The saturation field of a spin-½ Heisenberg strip with two sites, one square and four pentagons per cell

Each cell n ∈ ℤ has spins aₙ and bₙ of length ½ (ħ = 1), and

H = H₀ − h Sᶻ_total, with H₀ = Σₙ [aₙ·aₙ₊₁ + aₙ·bₙ₊₁ + bₙ·aₙ₊₂ + 0.5 bₙ·bₙ₊₂].

Bracket h_sat, the least h at which the polarized state is a ground state.

Upper bounds are rounded up.

The polarized state has ⟨H₀⟩ = 3 × 1/4 + 0.5 × 1/4 = 0.875 per cell. A magnon (one spin lowered by a step) of momentum k costs an eigenvalue of h + T, where the Hermitian matrix T has

T_aa = −2 + cos k, T_bb = −1.5 + 0.5 cos 2k, T_ab = 0.5 (e^(ik) + e^(−2ik)).

With u = cos k, det(h + T) = h² + u²h + uh − 4h − u³ − 2u² − 0.5u + 3.5. This is h(h − 2) at k = 0 and (h − 3)(h − 1) at k = π. Over all k, the largest root in h occurs at k ≈ 0.716π. Below it a magnon lowers the energy, so h_sat ≥ h₁ ≈ 3.215886.

For each spin let ν = ½ − Sᶻ and β = S⁺. Then, summing the quadratic form over sites, H = const + β†(h + T)β + V, with

V = Σₙ [ν(aₙ)ν(aₙ₊₁) + ν(aₙ)ν(bₙ₊₁) + ν(bₙ)ν(aₙ₊₂) + 0.5 ν(bₙ)ν(bₙ₊₂)].

Every part is nonnegative at h₁, so h_sat = h₁ exactly.

For comparison, H is the sum of the translates of

K = a₂·a₃ + a₂·b₃ + b₁·a₃ + (1/2) b₁·b₃ − h[(1/2) (aᶻ₂ + aᶻ₃) + (1/3) (bᶻ₁ + bᶻ₂ + bᶻ₃)],

whose polarized state lies below all its states with 1, 2, 3 and 4 magnons beyond h ≈ 4.225, 3.234, 2.291 and 1.174 respectively (no larger number needs more than the highest of these), so h_sat ≤ 4.225. Adding to K the best terms that cancel between translates gives 3.21589.

With coupling g on bₙ·bₙ₊₂, the cluster a₁…a₄ confirms each h₁ as h_sat to 0.00001:

g | h₁ | reached at
−0.5 | 3.0818 | k ≈ 0.820π
0.25 | 3.1554 | k ≈ 0.755π
0.75 | 3.3300 | k ≈ 0.664π
1 | 3.5431 | k ≈ 0.607π
1.5 | 4.2718 | k ≈ 0.543π
2 | 5.1751 | k ≈ 0.521π